The equation of state of the Hubbard model on a chain with four-rings, 7-rings and five sites per cell

Spin-½ electrons move on an infinite one-dimensional lattice with sites A, B, C, D and E in each cell. Each cell's bonds, with the far end's cell offset in brackets, are of four types:
  α: A–E, D–E, A–E(1), D–E(1)
  β: B–C
  γ: C–E
  δ: B–B(1)
Coordination numbers are 2 for A, C and D, 3 for B, and 5 for E.

  H = −Σ_bonds t T_ij + Σ_sites U d_i,

with T_ij = Σ_σ (c†_iσ c_jσ + h.c.), n_i = n_i↑ + n_i↓ and d_i = n_i↑ n_i↓. Here t = 1 and U = 8. Let e(n) be the ground-state energy per site at n electrons per site. What do bounds on it prove about the chemical potential, the charge gap at n = 6/5 and phase separation?

Bounds are rounded outwards (lower ones down, upper ones up), and the lines' intercepts down. Percentages come from the printed numbers.

Lower bounds come from Anderson's argument. In a symmetry-averaged state equivalent terms have equal means, so one cell of H − μ Σ n_i has the same mean as any cluster operator h with the same total coefficient for each type of term. That mean is at least the lowest level of h over all particle numbers, or the sum of these if several clusters share h. The equivalent sites are A ~ D. The coefficients are optimized on the sites B0 C0 E0 B1 (I) and A0 D0 E0 E1 (II), and then on A0 B0 C0 D0 E0 B1 C1 E1, in 2 s a point. Sites are named by position, so B1 is site B of cell 1. Upper bounds are from matrix-product states of bond dimension up to 56. The gap between the two is given relative to the energy that the upper bound gains over uncorrelated sites, filled at random so as to minimize just the on-site terms.

At n = 6/5, with sites numbered from 1 as listed, the coefficients on four sites, at μ = 6.87, round to
  h on I = −T_12 − T_23 − T_14 + 5.58 d_1 + 2.42 d_4 + 8 d_2 + 1.94 d_3 − 4.76 n_1 − 2.11 n_4 − 6.87 n_2 − 1.76 n_3.
  h on II = −4(T_13 + T_14 + T_23 + T_24)/4 + 16(d_1 + d_2)/2 + 6.06(d_3 + d_4)/2 − 13.74(n_1 + n_2)/2 − 5.11(n_3 + n_4)/2.
With 0, 1, 2, … electrons the lowest levels are about 0.00, −7.45, −12.71, −15.18, −17.382, −17.380, −17.00, −15.50, −13.06 on I; 0.00, −7.65, −14.71, −18.28, −20.676, −20.673, −20.635, −18.47, −15.64 on II. The proved minima give e ≥ [−17.3821 − 20.6756 + 6.87 × 6]/5 ≥ 0.632. A separate certificate, not shown, has less rounded coefficients, and its own minima over all particle numbers give 0.633.

The table's other lower bounds, including all those on 8 sites, come from separate certificates that are not shown. Unless stated otherwise, what follows uses the better lower bound in each row. Each certificate holds at every density, as a line of slope μ below e(n).
n | lower bound, 4 sites | lower bound, 8 sites | upper bound | uncorrelated sites | gap | the better bound's line
1/5 | −0.608 | −0.579 | −0.515 | 0 | 12% | −0.062 − 2.588n
2/5 | −1.041 | −0.952 | −0.788 | 0 | 21% | −0.609 − 0.859n
3/5 | −1.158 | −1.055 | −0.832 | 0 | 27% | −0.945 − 0.184n
4/5 | −0.967 | −0.880 | −0.709 | 0 | 24% | −1.866 + 1.232n
1 | −0.692 | −0.556 | −0.379 | 0 | 47% | −4.552 + 3.996n
6/5 | 0.633 | 0.746 | 0.916 | 1.600 | 25% | −7.45 + 6.83n
7/5 | 2.042 | 2.166 | 2.377 | 3.200 | 26% | −8.684 + 7.75n
8/5 | 3.759 | 3.835 | 3.983 | 4.800 | 18% | −10.732 + 9.104n
9/5 | 5.792 | 5.835 | 5.889 | 6.400 | 11% | −13.031 + 10.481n
Exactly, e(0) = 0 and e(2) = 8.

Since e is convex, its slopes on either side of n lie between those of any chords to a lower and a higher density. The best chords give:
  n = 1/5: μ ≥ (−0.579 − 0)/0.2 ≥ −2.90 and μ ≤ (−0.788 + 0.579)/0.2 ≤ −1.04
  n = 2/5: μ ≥ (−0.952 + 0.515)/0.2 ≥ −2.19 and μ ≤ (−0.832 + 0.952)/0.2 ≤ 0.60
  n = 3/5: μ ≥ (−1.055 + 0.788)/0.2 ≥ −1.34 and μ ≤ (−0.379 + 1.055)/0.4 ≤ 1.69
  n = 4/5: μ ≥ (−0.880 + 0.788)/0.4 ≥ −0.23 and μ ≤ (−0.379 + 0.880)/0.2 ≤ 2.51
  n = 1: μ ≥ (−0.556 + 0.709)/0.2 ≥ 0.76 and μ ≤ (2.377 + 0.556)/0.4 ≤ 7.34
  n = 6/5: μ ≥ (0.746 + 0.379)/0.2 ≥ 5.62 and μ ≤ (3.983 − 0.746)/0.4 ≤ 8.10
  n = 7/5: μ ≥ (2.166 + 0.379)/0.4 ≥ 6.36 and μ ≤ (3.983 − 2.166)/0.2 ≤ 9.09
  n = 8/5: μ ≥ (3.835 − 0.916)/0.4 ≥ 7.29 and μ ≤ (5.889 − 3.835)/0.2 ≤ 10.27
  n = 9/5: μ ≥ (5.835 − 3.983)/0.2 ≥ 9.26 and μ ≤ (8 − 5.835)/0.2 ≤ 10.83
The charge gap at n = 6/5, the jump of the slope, is at most 8.10 − 5.62 = 2.48. Chords cannot show that it is positive.

If two densities coexist, e is linear between them. That rules out these pairs, and any that enclose them:
  0 and 2/5: mixed with weights 1/2 and 1/2, they have energy at least −0.476, but e(1/5) ≤ −0.515;
  1/5 and 4/5: mixed with weights 2/3 and 1/3, they have energy at least −0.680, but e(2/5) ≤ −0.788;
  2/5 and 1: mixed with weights 1/3 and 2/3, they have energy at least −0.688, but e(4/5) ≤ −0.709;
  4/5 and 6/5: mixed with weights 1/2 and 1/2, they have energy at least −0.067, but e(1) ≤ −0.379;
  7/5 and 9/5: mixed with weights 1/2 and 1/2, they have energy at least 4.000, but e(8/5) ≤ 3.983;
  8/5 and 2: mixed with weights 1/2 and 1/2, they have energy at least 5.917, but e(9/5) ≤ 5.889.

At a given μ the density minimizes e − μn. A line a + sn and a trial value Φ of e − μn then require a + (s − μ)n ≤ Φ.
  At μ = 0 the state with n = 3/5 reaches −0.832, so n ≥ (−0.832 + 0.062)/(−2.588) ≥ 0.29 and n ≤ (−0.832 + 1.866)/1.232 ≤ 0.84.
  At μ = 2.5 the state with n = 1 reaches −2.879, so n ≥ (−2.879 + 1.866)/(1.232 − 2.5) ≥ 0.79 and n ≤ (−2.879 + 7.450)/(6.83 − 2.5) ≤ 1.06.
  At μ = 5.5 the state with n = 1 reaches −5.879, so n ≥ (−5.879 + 1.866)/(1.232 − 5.5) ≥ 0.94 and n ≤ (−5.879 + 7.450)/(6.83 − 5.5) ≤ 1.19.
  At μ = 8 the state with n = 7/5 reaches −8.823, so n ≥ (−8.823 + 7.450)/(6.83 − 8) ≥ 1.17 and n ≤ (−8.823 + 13.031)/(10.481 − 8) ≤ 1.70.